Sturmian bounds for He₂H₆⁹⁺ as a staggered trigonal dumbbell

Nucleus 1 (charge 2) is at (0,0,0.5); nucleus 2 (charge 2) is at (0,0,−0.5); nuclei 3–5 (charge 1) are at height z = 1, 0.6 from the z axis, at azimuths 0°, 120° and 240°; nuclei 6–8 (charge 1) are at height z = −1, 0.6 from the z axis, at azimuths 60°, 180° and 300°. They are held fixed. An electron in ℝ³, at distances r₁, …, r₈ from them, has H = −½Δ − 2/r₁ − 2/r₂ − 1/r₃ − … − 1/r₈ in atomic units. We enclose its ground energy E.

Bounds are rounded outwards (lower ones down, upper ones up), and the ratios Mv/v up for E's lower bound and down for its upper one. Gaps and percentages of −E come from the printed bounds.

The point group D₃d makes the sites within {1,2} and {3–8} equivalent. The table gives the distances Rᵢⱼ, the potential of the other charges Zⱼ, and ⟨H⟩ (rounded up) in each nucleus's own 1s orbital. Distances, overlaps and matrices are shown rounded, but used unrounded.
site | to 1 | to 2 | to 3 | to 4 | to 5 | to 6 | to 7 | to 8 | Σ Zⱼ/Rᵢⱼ | 1s energy
1 | 0 | 1 | 0.781 | 0.781 | 0.781 | 1.62 | 1.62 | 1.62 | 7.70 | −9.14
3 | 0.781 | 1.62 | 0 | 1.04 | 1.04 | 2.09 | 2.33 | 2.09 | 7.11 | −5.97
Site 1 gives E ≤ −9.14, and merging all 10 units of charge gives E ≥ −50.

In the inner product of −½Δ + k²/2, k/rᵢ = Σₙ Pᵢₙ/n, where Pᵢₙ projects on the n² Sturmians of shell n about site i (hydrogen orbitals, all with exponent k). So H ≥ −k²/2 exactly when K = Σ ZᵢPᵢₙ/n is at most k (Birman–Schwinger). Past shell N, replacing 1/n by 1/(N+1) raises K and gives a lower bound on E, while replacing it by 0 gives an upper bound. As Σₙ Pᵢₙ = 1, either leaves a finite matrix.

For N = 1, K ≤ 5 + ½Σ ZᵢPᵢ₁, and that sum's nonzero eigenvalues are those of Mᵢⱼ = S(Rᵢⱼ)Zⱼ, with the overlap S(R) = (1+kR)e^(−kR). For a positive v, the top one lies between the least and greatest (Mv)ᵢ/vᵢ (Collatz–Wielandt). At k = 6.1, S(0.781) = 0.049, S(1) = 0.016, S(1.04) = 0.013, S(1.62) = 0.00057 and the rest are under 0.0005. Here are M, with its columns summed over equivalent sites, and a v:
M | 1,2 | 3–8 | v | Mv/v
1 | 2.032 | 0.149 | 1 | 2.182
3 | 0.099 | 1.026 | 1 | 1.126
So K ≤ 5 + 2.182/2 ≤ 6.1, and E ≥ −18.605.
For the upper bound, K ≥ Σ ZᵢPᵢ₁. At k = 2.9, S(0.781) = 0.339, S(1) = 0.215, S(1.04) = 0.197, S(1.62) = 0.052, S(2.09) = 0.017 and S(2.33) = 0.0090. Here are M, with its columns summed over equivalent sites, and a v:
M | 1,2 | 3–8 | v | Mv/v
1 | 2.429 | 1.174 | 2 | 3.016
3 | 0.783 | 1.436 | 1 | 3.002
So K reaches 3.002 ≥ 2.9, and E ≤ −4.205.

More shells, with k tuned, give these bounds in interval arithmetic. Only functions invariant under D₃d are needed, as the ground state is positive.
N | functions | tail 10/(N+1) | lower | upper | gap/(−E) | time
1 | 2 | 5 | −18.2 | −4.3 | 142% | 10 ms
2 | 7 | 10/3 | −11.9 | −6.4 | 56% | 10 ms
3 | 16 | 5/2 | −10.5 | −8.1 | 24% | 10 ms
4 | 31 | 2 | −10.05 | −9.14 | 9.3% | 10 ms
6 | 83 | 10/7 | −9.88 | −9.69 | 1.9% | 20 ms
8 | 174 | 10/9 | −9.841 | −9.776 | 0.66% | 40 ms
12 | 514 | 10/13 | −9.826 | −9.806 | 0.20% | 0.2 s
16 | 1137 | 10/17 | −9.8220 | −9.8130 | 0.092% | 1.4 s
19 | 1841 | 1/2 | −9.8208 | −9.8150 | 0.059% | 4.2 s
From N = 12 to 19 the gap falls like N^−2.7. The upper bound passes site 1's −9.14 by N = 6. An uncertified Ritz calculation in 398 Gaussians gives −9.8184.

A cut only misprices the weight beyond it. Here, uncertified, are the N = 19 trial state's weights ⟨Pᵢₙ⟩ in percent, the Gaussians' ⟨1/rᵢ⟩ = −∂E/∂Zᵢ, and the same derivative of the N = 2 lower bound.
site | n=1 | 2 | 3 | 4 | 5 | n>5 | ⟨1/rᵢ⟩ | at N=2
1 | 39.2 | 26.4 | 17.7 | 11.4 | 2.8 | 2.5 | 1.76 | 2.71
3 | 4.0 | 16.9 | 29.8 | 22.8 | 12.4 | 14.1 | 0.919 | 1.49
So ⟨−½Δ⟩ ≈ −9.818 + 4×1.76 + 6×0.919 ≈ 2.7. Cutting only some sites from 12 shells to 2 drops the lower bound from −9.826 to −11.26 for {3–8} (15% of −E) and −10.08 for {1,2} (2.6%).